The monomer–dimer gas on a three-dimensional net with coordination 3, 4 and 6

The infinite net has sites A, B, C and D in each cell (r₁,r₂,r₃). The bonds are A–B(0,1,0), A–C, A–C(0,1,−1), A–D(0,0,−1), B–C, B–C(1,0,0), C–D, C–D(1,0,0) and their translates, where a bare letter means cell 0. Dimers cover bonds, no two sharing a site, with activity z = 1/2. Bound the pressure p = lim (ln Z)/N per site.

Bounds are rounded outwards (lower ones down, upper ones up). Gaps and percentages come from the printed numbers.

By Heilmann–Lieb the matching polynomial's roots are real, with squares x ≤ 4(6 − 1) = 20. So p is the mean of g(x) = ½ ln(1 + (1/2)x), whose derivatives alternate in sign. By Godsil, ⟨xᵏ⟩ counts closed walks of length 2k on the tree of self-avoiding paths.

From A, the paths of 1, 2, … steps number 4, 14, 42, 130, 410, and the closed walks of 2, 4, … steps 4, 4² + 2×2 + 2×5 = 30, 4³ + 2×4×14 + 2×2² + 2×5² + 42 = 276, then 2770 and 29184.
From B or D, the paths of 1, 2, … steps number 3, 13, 36, 114, 366, and the closed walks of 2, 4, … steps 3, 3² + 3 + 2×5 = 22, 3³ + 2×3×13 + 3² + 2×5² + 36 = 200, then 1988 and 20786.
From C, the paths of 1, 2, … steps number 6, 14, 50, 154, 454, and the closed walks of 2, 4, … steps 6, 6² + 2×3 + 4×2 = 50, 6³ + 2×6×14 + 2×3² + 4×2² + 50 = 468, then 4690 and 49180.
With one ring of 4 bonds per cell, the mean first departs from that on the tree of all non-reversing paths at k = 4: 2861 − 8×1/4 = 2859.

For k = 0, 1, …, the moments mₖ = ⟨xᵏ⟩ begin 1, 4, 31, 286, 2859, 29984, 324886, 3605060. The means of (20 − x)xᵏ begin 16, 49, 334, 2861, 27196, 274794.

A Gauss, Radau or Lobatto rule replaces the spectrum by a few weighted nodes with the same moments up to order K, fixing none, one or both ends of x's range as nodes. The others are the roots of a polynomial that is orthogonal under the weight which vanishes at those ends. The rule integrates a Hermite interpolant of g, whose remainder has one sign, so rules with a node at 0 give lower bounds and the others upper bounds.
K = 1: Lobatto gives (4/5) g(0) + (1/5) g(20), so p ≥ 0.239.
   Gauss gives g(4), so p ≤ 0.550.
K = 2: Radau gives (15/31) g(0) + (16/31) g(31/4), so p ≥ 0.408.
   Radau gives (256/271) g(49/16) + (15/271) g(20) ≈ 0.4387 + 0.0664, so p ≤ 0.506.
K = 3: Lobatto gives 0.44057 g(0) + 0.54527 g(334/49) + 0.014164 g(20) ≈ 0 + 0.404 + 0.017, so p ≥ 0.421.
   Gauss, from the roots of 5x² − 54x + 61, gives 0.6700 g((27 − 2√106)/5) + 0.3300 g((27 + 2√106)/5) ≈ 0.166 + 0.289, so p ≤ 0.455.
K = 4: Radau, from the roots of 183x² − 2570x + 6833, gives 0.3258 g(0) + 0.4432 g(3.562) + 0.2310 g(10.48) ≈ 0 + 0.227 + 0.211, so p ≥ 0.438.
   Radau, from the roots of 2943x² − 29410x + 28633, gives 0.63278 g(1.0932) + 0.3636 g(8.900) + 0.003604 g(20) ≈ 0.1380 + 0.3083 + 0.0043, so p ≤ 0.451.
K = 5: Lobatto, from the roots of 28633x² − 377030x + 898143, gives 0.30392 g(0) + 0.43365 g(3.1227) + 0.26146 g(10.045) + 0.00097365 g(20) ≈ 0 + 0.2039 + 0.2347 + 0.0012, so p ≥ 0.4398.
   Gauss, from the roots of 1113x³ − 19470x² + 83023x − 46840, gives 0.5144 g(0.6635) + 0.3215 g(5.698) + 0.1641 g(11.13) ≈ 0.0737 + 0.2167 + 0.1544, so p ≤ 0.4448.
K = 6: Radau, from the roots of 18736x³ − 386161x² + 2217846x − 2969351, gives 0.2393 g(0) + 0.37770 g(1.9221) + 0.2607 g(7.139) + 0.12233 g(11.550) ≈ 0 + 0.12719 + 0.19805 + 0.11702, so p ≥ 0.4422.
   Radau, from the roots of 1091848x³ − 18160679x² + 72058538x − 36811169, gives 0.4925 g(0.5976) + 0.31895 g(5.2124) + 0.18832 g(10.823) + 0.0002471 g(20) ≈ 0.06438 + 0.20455 + 0.17496 + 0.00030, so p ≤ 0.4442.

Gaps are relative to the last row's midpoint, p ≈ 0.443, and some odd K are skipped.
K | p ≥ | p ≤ | gap/p
6 | 0.4422 | 0.4442 | 0.45%
7 | 0.44250 | 0.44329 | 0.18%
8 | 0.44285 | 0.44319 | 0.077%
10 | 0.442947 | 0.443006 | 0.013%
12 | 0.442964 | 0.442976 | 0.0027%
14 | 0.4429682 | 0.4429703 | 0.00047%
These rules and 14 exact moments took 2 s. The Mayer series begins 1 − 31/16 + 143/24 − 2859/128 ≈ −17.32, with growing terms. At K = 8, knowing only x ≤ 40 gives p ≤ 0.44324, and having no ceiling p ≤ 0.44329, which multiply the gap by 1.1 and 1.3.

The covered share of the sites is ρ = ⟨zx/(1 + zx)⟩. Its derivatives in x alternate too, and the rules without the top node are Padé approximants. These are the first few.
ρ ≤ 4z/(1 + 4z) ≤ 0.6667
ρ ≥ 16z/(4 + 31z) ≥ 0.4102
ρ ≤ (20z + 61z²)/(5 + 54z + 61z²) ≤ 0.5344
ρ ≥ (732z + 4607z²)/(183 + 2570z + 6833z²) ≥ 0.4778
ρ ≤ (4452z + 43377z² + 46840z³)/(1113 + 19470z + 83023z² + 46840z³) ≤ 0.5053
K = 14 gives 0.496813 ≤ ρ ≤ 0.496836. The Bethe approximation, which ignores rings, gives p ≈ 0.442883, and that lies 0.019% of p below the lower bound.